Hydrogen in a hard sphere with a magnetic field

In atomic units and without spin, H = ½(p + A)² − 1/r, with A = 4(−y, x, 0), in the continuum ball r < 1, with ψ = 0 at its wall. Enclose E, the lowest level with L_z = 0 and even parity in z. Levels are counted within that sector.

Bounds are rounded outwards (lower ones and floors down, upper ones up). Gaps come from the printed numbers.

Split off U = 8(x² + y²), which is at least 0 in the ball. The rest, including 4L_z, separates, and local energies bound its first levels:
level | orbital | at least
1 | 1s | 2.37
2 | 3d | 14.96
3 | 2s | 16.57

Try f = (1 − r)Y(0, 0), where Y(ℓ, m) are normalized spherical harmonics with Condon–Shortley signs.
  (x² + y²)Y(0, 0) = r²[(2/3)Y(0, 0) − (2√5/15)Y(2, 0)], and ⟨r²⟩ = 2/7.
With ⟨½p²⟩ = 5 and ⟨1/r⟩ = 5/2, E ≤ 5 − 2.5 + 32/21 ≤ 4.03, and the variance is 8.539. Temple's bound E ≥ ⟨H⟩ − variance/(ρ − ⟨H⟩) needs a floor ρ under level 2 but above ⟨H⟩, and 14.96 is one.

To raise it, replace U by sU, so that every level rises with s. A floor ρ for one level then stays valid at larger s. There, each negative root of (H − ρ)v = μ(H − ρ)²v in a basis gives a floor ρ + 1/μ for one of the levels below (Lehmann). With 56 polynomials, and each s chosen beforehand from their Ritz values:
s | floor used | new floors, from level 1 | seconds, given the matrices
1 | 16.57 for level 3 | 3.62, 16.27 | 0.002
With ρ = 16.27 as the floor for level 2, the single function f gives about 4.024 − 8.539/12.25, so E ≥ 3.32. Four orthogonal functions, each normalized, do better:
function | row of H | row of H² | coefficient
(1 − r)Y(0, 0) | 4.024, 2.331, −0.823, 0 | 24.730, 70.192, −21.112, −9.129 | 30
(1 − r)(r − 1/2)Y(0, 0) | 2.331, 19.278, −0.871, −0.602 | 70.192, 529.390, −42.082, −55.952 | −3
r²(1 − r)Y(2, 0) | −0.823, −0.871, 18.439, 7.577 | −21.112, −42.082, 487.428, 885.251 | 4
r²(1 − r)(r − 7/10)Y(2, 0) | 0, −0.602, 7.577, 48.076 | −9.129, −55.952, 885.251, 4048.699 | −1
That mixture has ⟨H⟩ ≈ 3477.778/926 ≈ 3.756, ⟨H²⟩ ≈ 15307.605/926 ≈ 16.531 and variance 2.42, so 3.56 ≤ E ≤ 3.76.

Lehmann's lower bound is Temple's for the best mixture. Here it and Ritz's upper bound use polynomials in r, x, y and z that vanish at the wall, and Δ ≈ 12.7 is the distance to level 2.
degree | functions | Lehmann from 14.96 | Lehmann from 16.27 | Ritz | gap/Δ | seconds, given the matrices
1 | 1 | 3.24 | 3.32 | 4.03 | 0.056 | 0.002
2 | 2 | 3.53 | 3.55 | 3.68 | 0.010 | 0.002
3 | 4 | 3.597 | 3.607 | 3.637 | 0.0024 | 0.002
4 | 6 | 3.62626 | 3.62652 | 3.62701 | 3.9e-5 | 0.002
5 | 9 | 3.62644 | 3.62658 | 3.62690 | 2.5e-5 | 0.002
7 | 16 | 3.6268497 | 3.6268499 | 3.6268513 | 1.1e-7 | 0.002

The best function has ⟨x² + y²⟩ ≈ 0.146 (f has 0.190), and its largest weights are 0.9971 on Y(0, 0), 0.0028 on Y(2, 0) and 2.7e-6 on Y(4, 0) (uncertified).

Scaling the applied field:
factor | steps in s | level 2's floor before | after | lower | upper
0.1 | 0 | 14.96 | 14.96 | 2.3874 | 2.3875
0.3 | 0 | 14.96 | 14.96 | 2.4946 | 2.4947
0.7 | 0 | 14.96 | 14.96 | 3.0110 | 3.0111
1 | 1 | 14.96 | 16.27 | 3.6268 | 3.6269
1.3 | 1 | 14.96 | 16.29 | 4.3945 | 4.3946